Stretching zero-point energy of cyanic acid

Consider the 3 bonds of cyanic acid (SMILES N#CO), leaving out all other motion: 1 is C–O (1.296 Å, a = 2.15 Å⁻¹); 2 is C–N (1.153 Å, a = 2.2 Å⁻¹); 3 is O–H (0.967 Å, a = 2.34 Å⁻¹). With Δrᵢ a bond's extension and aᵢ its Morse parameter, let xᵢ = aᵢΔrᵢ ∈ ℝ, pᵢ = −i∂/∂xᵢ and yᵢ = 1 − exp(−xᵢ). Wilson's kinetic matrix and B3LYP/def2-TZVPP force constants, rounded and without couplings under 0.4%, give symmetric matrices g and f. In cm⁻¹, H = p·gp + y·fy, with

p·gp = 11.37p₁² + 12.63p₂² + 97.36p₃² − 13.27p₁p₂ − 3.808p₁p₃,
y·fy = 46360y₁² + 98570y₂² + 36660y₃² + 4833y₁y₂ + 1168y₁y₃ − 1227y₂y₃.

Bound its lowest eigenvalue E. All claims are about this model, not about experiment.

Bounds, including any figure marked "at least", are rounded outwards (lower ones down, upper ones up); within lower bounds, ε and d·η/2 are rounded up, and the bonds' energies down, while the full N is shrunk slightly. The percentages below come from the printed numbers.

Uncoupled, each bond would be a Morse oscillator with energy √(gᵢᵢfᵢᵢ) − gᵢᵢ/4, in all 723.183 + 1112.611 + 1864.897 = 3700.691. Since |2gᵢⱼpᵢpⱼ| ≤ ε(gᵢᵢpᵢ² + gⱼⱼpⱼ²) for ε = |gᵢⱼ|/√(gᵢᵢgⱼⱼ), and likewise for f, paying for the cross terms leaves the shares (0.388, 0.446, 0.942) of the gᵢᵢ and (0.949, 0.953, 0.974) of the fᵢᵢ. So E ≥ 439.45 + 726.01 + 1786.7 = 2952.16, and with one quantum in bond 1 the next level is at least 3824.45.

Completing a square with any vector field F(x) gives p·gp ≥ div F − F·g⁻¹F. Take F = N(y − η) for a matrix N with diagonal d, so that div F = Σdᵢ(1 − yᵢ), and put η = f⁻¹d/2. What remains is a quadratic form, and

E ≥ tr N − d·η/2 whenever f − Nᵀg⁻¹N ⪰ 0.

For N = diag(429.5, 788.8, 1843.9) that matrix has the pivots 22900, 9450, 0.739, and E ≥ 3062.2 − 25.67. The choice N = √(gf) makes the matrix vanish. Its trace is half the sum of the harmonic frequencies 1128.8, 2382.9, 3778.3, which before their rounding is at least 3645.01. It has d = (673.35, 1082.84, 1888.82) and η = (0.00665, 0.00549, 0.0257), whose unrounded values give d·η/2 ≤ 29.53. A rounded version that passes the test exactly is N = [673.34, −356.41, −23.78; −157.81, 1082.83, −5.17; −13.69, −23.29, 1888.81], which gives 3615.45.

From above, take the product of exp(−bᵢ(1 − mᵢ)xᵢ + bᵢyᵢ), with b = (63.85, 88.34, 19.4) and means ⟨y⟩ = m = (0.00721, 0.00564, 0.0257). Its energy is 1835.21 (kinetic) + 1835.74 (variances) + 29.99 (m·fm). Ritz's method multiplies it by polynomials in y. Each distance below is to the best opposite bound, 3615.57 or 3615.71, relative to the anharmonic correction 29.53.

method | bound | distance | time
N diagonal | ≥ 3036.53 | 1960% | 20 ms
N on bonds that meet (7 entries) | ≥ 3610.8 | 17% | 20 ms
N full (9 entries) | ≥ 3615.48 | 0.78% | 5 ms
degree 0 (1 function) | ≤ 3701.0 | 289% | 20 ms
degree 2 (10 functions) | ≤ 3620.8 | 18% | 20 ms
degree 4 (35 functions) | ≤ 3616.08 | 1.7% | 30 ms
degree 6 (84 functions) | ≤ 3615.74 | 0.58% | 30 ms
degree 8 (165 functions) | ≤ 3615.71 | 0.47% | 30 ms

Temple's inequality, with the variance 26.48 at degree 8 and the next level's bound 3824.45, gives E ≥ 3615.57. That beats the full N. So 3615.57 ≤ E ≤ 3615.71 for cyanic acid, and the uncoupled value is too high by at least 84.

Forcing some entries of N to zero, and maximizing its trace again, shows what the 3 kinds of pair with the largest |NᵢⱼNⱼᵢ| are worth; the loss is the fall in the lower bound. Couplings are relative to the geometric mean of the diagonal, and the correlation of the y's is the Ritz state's.

pairs | bonds | in g | in f | correlation | loss
(1,2) | C–O, C–N | −0.554 | 0.036 | −0.311 | 490
(1,3) | C–O, O–H | −0.057 | 0.014 | −0.034 | 17
(2,3) | C–N, O–H | 0 | −0.010 | 0.004 | 4.6

For other masses, recalculate the full N, and the Ritz value at degree 8 with b and m adapted to the new g. A deuteron on bond 3 makes g₃₃ = 51.6 and 3112.19 ≤ E ≤ 3112.43.

Gaps and ratios use the printed bounds unless stated. Intermediate decimals and uncertified values are each rounded from full precision. The final lower bound is from Temple's inequality. The rounded N that is printed proves less.